Anticommuting sets for the Majorana–Hubbard model on a strip of four triangles

The γᵢ are Hermitian, with γᵢγⱼ + γⱼγᵢ = 2δᵢⱼ, and act on 8 states, of both fermion parities. A string is a Hermitian product such as iγ₁γ₂, and squares to 1. Enclose the lowest eigenvalue E₀ of
  (a) H = −iγ₁γ₂ − iγ₁γ₃ − 2iγ₂γ₃ − 2iγ₂γ₄ − iγ₃γ₄ − 2iγ₃γ₅ − 2iγ₄γ₅ − iγ₄γ₆ − iγ₅γ₆ − 2γ₁γ₂γ₃γ₄ + 2γ₁γ₂γ₄γ₆ + 2γ₁γ₃γ₅γ₆ − 2γ₂γ₃γ₅γ₆
  (b) H = −iγ₁γ₂ + 2iγ₁γ₃ − 2iγ₂γ₃ + 2iγ₂γ₄ − iγ₃γ₄ + 2iγ₃γ₅ − 2iγ₄γ₅ + 2iγ₄γ₆ − iγ₅γ₆ + γ₁γ₂γ₃γ₄ + γ₁γ₂γ₄γ₅ − γ₂γ₄γ₅γ₆

Bounds are rounded outwards (lower ones down, upper ones up). Percentages come from the rounded numbers as printed.

(a) Giving each term its own lowest eigenvalue, E₀ ≥ −21. These terms anticommute:
  iγ₁γ₂ with iγ₁γ₃, iγ₂γ₃, iγ₂γ₄, γ₁γ₃γ₅γ₆, γ₂γ₃γ₅γ₆
  iγ₁γ₃ with iγ₂γ₃, iγ₃γ₄, iγ₃γ₅, γ₁γ₂γ₄γ₆, γ₂γ₃γ₅γ₆
  iγ₂γ₃ with iγ₂γ₄, iγ₃γ₄, iγ₃γ₅, γ₁γ₂γ₄γ₆, γ₁γ₃γ₅γ₆
  iγ₂γ₄ with iγ₃γ₄, iγ₄γ₅, iγ₄γ₆, γ₂γ₃γ₅γ₆
  iγ₃γ₄ with iγ₃γ₅, iγ₄γ₅, iγ₄γ₆, γ₁γ₂γ₄γ₆, γ₁γ₃γ₅γ₆, γ₂γ₃γ₅γ₆
  iγ₃γ₅ with iγ₄γ₅, iγ₅γ₆, γ₁γ₂γ₃γ₄
  iγ₄γ₅ with iγ₄γ₆, iγ₅γ₆, γ₁γ₂γ₃γ₄, γ₁γ₂γ₄γ₆, γ₁γ₃γ₅γ₆, γ₂γ₃γ₅γ₆
  iγ₄γ₆ with iγ₅γ₆, γ₁γ₂γ₃γ₄, γ₁γ₃γ₅γ₆, γ₂γ₃γ₅γ₆
  iγ₅γ₆ with γ₁γ₂γ₄γ₆
  γ₁γ₂γ₃γ₄ with γ₁γ₂γ₄γ₆
  γ₁γ₃γ₅γ₆ with γ₂γ₃γ₅γ₆
A sum Σ aP of mutually anticommuting strings squares to Σ a², so it is at least −√(Σ a²). Splitting the terms into such groups,
  −iγ₁γ₂ − 2iγ₂γ₃ − 2iγ₂γ₄ ≥ −√(1 + 4 + 4) = −3
  −iγ₃γ₄ − 2iγ₄γ₅ − iγ₄γ₆ + 2γ₁γ₃γ₅γ₆ − 2γ₂γ₃γ₅γ₆ ≥ −√(1 + 4 + 1 + 4 + 4) = −√14
  −2γ₁γ₂γ₃γ₄ − 2iγ₃γ₅ ≥ −√(4 + 4) = −2√2
  2γ₁γ₂γ₄γ₆ − iγ₅γ₆ ≥ −√(4 + 1) = −√5
  −iγ₁γ₃ ≥ −1
and E₀ ≥ −4 − 2√2 − √5 − √14 ≥ −12.8062.

Putting a = ⟨P⟩ gives Σ⟨P⟩² ≤ 1 on any such set. These inequalities can be added with weights, even where the sets overlap. The weighted sets
  4 × {iγ₁γ₂, iγ₂γ₃, iγ₂γ₄}
  4 × {iγ₁γ₃, iγ₂γ₃, iγ₃γ₄, iγ₃γ₅}
  2 × {iγ₃γ₅, iγ₄γ₅, γ₁γ₂γ₃γ₄}
  4 × {iγ₄γ₅, γ₁γ₂γ₃γ₄, γ₁γ₂γ₄γ₆}
  3 × {iγ₄γ₅, iγ₅γ₆, γ₁γ₂γ₄γ₆}
  1 × {iγ₁γ₂, γ₁γ₃γ₅γ₆, γ₂γ₃γ₅γ₆}
  2 × {iγ₂γ₄, iγ₃γ₄, iγ₄γ₅, iγ₄γ₆, γ₂γ₃γ₅γ₆}
  5 × {iγ₃γ₄, iγ₄γ₅, iγ₄γ₆, γ₁γ₃γ₅γ₆, γ₂γ₃γ₅γ₆}
add up to 5⟨iγ₁γ₂⟩² + 4⟨iγ₁γ₃⟩² + 8⟨iγ₂γ₃⟩² + 6⟨iγ₂γ₄⟩² + 11⟨iγ₃γ₄⟩² + 6⟨iγ₃γ₅⟩² + 16⟨iγ₄γ₅⟩² + 7⟨iγ₄γ₆⟩² + 3⟨iγ₅γ₆⟩² + 6⟨γ₁γ₂γ₃γ₄⟩² + 7⟨γ₁γ₂γ₄γ₆⟩² + 6⟨γ₁γ₃γ₅γ₆⟩² + 8⟨γ₂γ₃γ₅γ₆⟩² ≤ 25. By Cauchy–Schwarz, with each squared coupling divided by its coefficient in that sum,
  ⟨H⟩² ≤ 25·(1/5 + 1/4 + 4/8 + 4/6 + 1/11 + 4/6 + 4/16 + 1/7 + 1/3 + 4/6 + 4/7 + 4/6 + 4/8) = 21195/154,
so E₀ ≥ −11.7316.

For an upper bound, start from the state with iγ₁γ₃ = iγ₂γ₄ = iγ₅γ₆ = 1. With c = cos θ and s = sin θ, U = exp(iθG/2) has U†PU = cP + i·sPG if P anticommutes with G. Apply U in turn for
  G = iγ₃γ₆, c₁ = 21/29, s₁ = 20/29
  G = iγ₂γ₆, c₂ = 24/25, s₂ = −7/25
Only products of the fixed strings have nonzero means in the starting state, so ⟨iγ₁γ₂⟩ = −s₁s₂ = 28/145, ⟨iγ₁γ₃⟩ = c₁ = 21/29, ⟨iγ₂γ₃⟩ = ⟨iγ₃γ₄⟩ = ⟨iγ₄γ₅⟩ = ⟨γ₂γ₃γ₅γ₆⟩ = 0, ⟨iγ₂γ₄⟩ = c₂ = 24/25, ⟨iγ₃γ₅⟩ = s₁ = 20/29, ⟨iγ₄γ₆⟩ = −s₂ = 7/25, ⟨iγ₅γ₆⟩ = ⟨γ₁γ₂γ₃γ₄⟩ = c₁c₂ = 504/725, ⟨γ₁γ₂γ₄γ₆⟩ = −s₁ = −20/29, ⟨γ₁γ₃γ₅γ₆⟩ = −c₂ = −24/25. This gives ⟨H⟩ = −28/145 − 21/29 − 2·(24/25) − 2·(20/29) − 7/25 − 504/725 − 2·(504/725) + 2·(−20/29) + 2·(−24/25) = −7164/725 ≤ −9.8813.

Hence −11.7316 ≤ E₀ ≤ −9.8813, a gap of 19% of the trial energy's depth below the spectrum's mean (at 0). Numerically (uncertified) E₀ ≈ −9.9994, so the lower bound has 94% of the slack. In the numerical ground state the sets have Σ⟨P⟩² ≈ 0.96, 0.98, 0.95, 0.95, 0.95, 0.97, 1.00, 1.00. Equality in the bound would need, among other things, ⟨iγ₂γ₃⟩ ≈ 0.53, ⟨γ₂γ₃γ₅γ₆⟩ ≈ 0.53 and ⟨iγ₄γ₅⟩ ≈ 0.27, where that state has −0.09, 0.13 and 0.07.

(b) Term by term, E₀ ≥ −18. These terms anticommute:
  iγ₁γ₂ with iγ₁γ₃, iγ₂γ₃, iγ₂γ₄, γ₂γ₄γ₅γ₆
  iγ₁γ₃ with iγ₂γ₃, iγ₃γ₄, iγ₃γ₅, γ₁γ₂γ₄γ₅
  iγ₂γ₃ with iγ₂γ₄, iγ₃γ₄, iγ₃γ₅, γ₁γ₂γ₄γ₅, γ₂γ₄γ₅γ₆
  iγ₂γ₄ with iγ₃γ₄, iγ₄γ₅, iγ₄γ₆
  iγ₃γ₄ with iγ₃γ₅, iγ₄γ₅, iγ₄γ₆, γ₁γ₂γ₄γ₅, γ₂γ₄γ₅γ₆
  iγ₃γ₅ with iγ₄γ₅, iγ₅γ₆, γ₁γ₂γ₃γ₄, γ₁γ₂γ₄γ₅, γ₂γ₄γ₅γ₆
  iγ₄γ₅ with iγ₄γ₆, iγ₅γ₆, γ₁γ₂γ₃γ₄
  iγ₄γ₆ with iγ₅γ₆, γ₁γ₂γ₃γ₄, γ₁γ₂γ₄γ₅
  iγ₅γ₆ with γ₁γ₂γ₄γ₅
  γ₁γ₂γ₃γ₄ with γ₁γ₂γ₄γ₅
  γ₁γ₂γ₄γ₅ with γ₂γ₄γ₅γ₆
Grouping the terms,
  −iγ₁γ₂ − γ₂γ₄γ₅γ₆ ≥ −√(1 + 1) = −√2
  2iγ₁γ₃ − 2iγ₂γ₃ − iγ₃γ₄ + 2iγ₃γ₅ + γ₁γ₂γ₄γ₅ ≥ −√(4 + 4 + 1 + 4 + 1) = −√14
  2iγ₂γ₄ − 2iγ₄γ₅ + 2iγ₄γ₆ ≥ −√(4 + 4 + 4) = −2√3
  γ₁γ₂γ₃γ₄ − iγ₅γ₆ ≥ −2 (term by term)
and E₀ ≥ −2 − √2 − 2√3 − √14 ≥ −10.6200.

The weighted sets
  1 × {iγ₁γ₂, iγ₂γ₃, iγ₂γ₄}
  2 × {iγ₁γ₃, iγ₂γ₃, iγ₃γ₄, iγ₃γ₅, γ₁γ₂γ₄γ₅}
  1 × {iγ₂γ₄, iγ₃γ₄, iγ₄γ₅, iγ₄γ₆}
  1 × {iγ₄γ₅, iγ₄γ₆, γ₁γ₂γ₃γ₄}
  1 × {iγ₄γ₅, iγ₄γ₆, iγ₅γ₆}
  1 × {iγ₂γ₃, iγ₃γ₄, iγ₃γ₅, γ₁γ₂γ₄γ₅, γ₂γ₄γ₅γ₆}
add up to ⟨iγ₁γ₂⟩² + 2⟨iγ₁γ₃⟩² + 4⟨iγ₂γ₃⟩² + 2⟨iγ₂γ₄⟩² + 4⟨iγ₃γ₄⟩² + 3⟨iγ₃γ₅⟩² + 3⟨iγ₄γ₅⟩² + 3⟨iγ₄γ₆⟩² + ⟨iγ₅γ₆⟩² + ⟨γ₁γ₂γ₃γ₄⟩² + 3⟨γ₁γ₂γ₄γ₅⟩² + ⟨γ₂γ₄γ₅γ₆⟩² ≤ 7. By Cauchy–Schwarz,
  ⟨H⟩² ≤ 7·(1 + 4/2 + 4/4 + 4/2 + 1/4 + 4/3 + 4/3 + 4/3 + 1 + 1 + 1/3 + 1) = 1141/12,
so E₀ ≥ −9.7511.

For an upper bound, start from the state with iγ₁γ₃ = iγ₂γ₅ = iγ₄γ₆ = −1. Apply U in turn for
  G = iγ₁γ₅, c₁ = 21/29, s₁ = −20/29
  G = iγ₅γ₆, c₂ = 4/5, s₂ = 3/5
  G = iγ₁γ₂, c₃ = 4/5, s₃ = −3/5
  G = iγ₂γ₆, c₄ = 12/13, s₄ = 5/13
Then ⟨iγ₁γ₂⟩ = −s₁c₄ − c₁s₂s₃s₄ = 1389/1885, ⟨iγ₁γ₃⟩ = −c₁c₃ = −84/145, ⟨iγ₂γ₃⟩ = −c₁s₃c₄ + s₁s₂s₄ = 456/1885, ⟨iγ₂γ₄⟩ = −c₂s₄ = −4/13, ⟨iγ₃γ₄⟩ = 0, ⟨iγ₃γ₅⟩ = s₁c₂ = −16/29, ⟨iγ₄γ₅⟩ = s₂ = 3/5, ⟨iγ₄γ₆⟩ = −c₂c₄ = −48/65, ⟨iγ₅γ₆⟩ = ⟨γ₁γ₂γ₃γ₄⟩ = c₁c₂c₃s₄ = 336/1885, ⟨γ₁γ₂γ₄γ₅⟩ = s₁s₂c₄ + c₁s₃s₄ = −207/377, ⟨γ₂γ₄γ₅γ₆⟩ = c₁c₃ = 84/145. This gives ⟨H⟩ = −1389/1885 + 2·(−84/145) − 2·(456/1885) + 2·(−4/13) + 2·(−16/29) − 2·(3/5) + 2·(−48/65) − 336/1885 + 336/1885 − 207/377 − 84/145 = −1146/145 ≤ −7.9034.

Hence −9.7511 ≤ E₀ ≤ −7.9034, a gap of 23% of the trial energy's depth below the spectrum's mean (at 0). Numerically E₀ ≈ −8.0876, so the lower bound has 90% of the slack. In the ground state the sets have Σ⟨P⟩² ≈ 0.62, 1.00, 0.98, 0.87, 0.87, 1.00. Equality in the bound would need, among other things, ⟨γ₁γ₂γ₃γ₄⟩ ≈ −0.72, ⟨iγ₂γ₄⟩ ≈ −0.72 and ⟨iγ₅γ₆⟩ ≈ 0.72, where that state has 0.27, −0.42 and 0.27.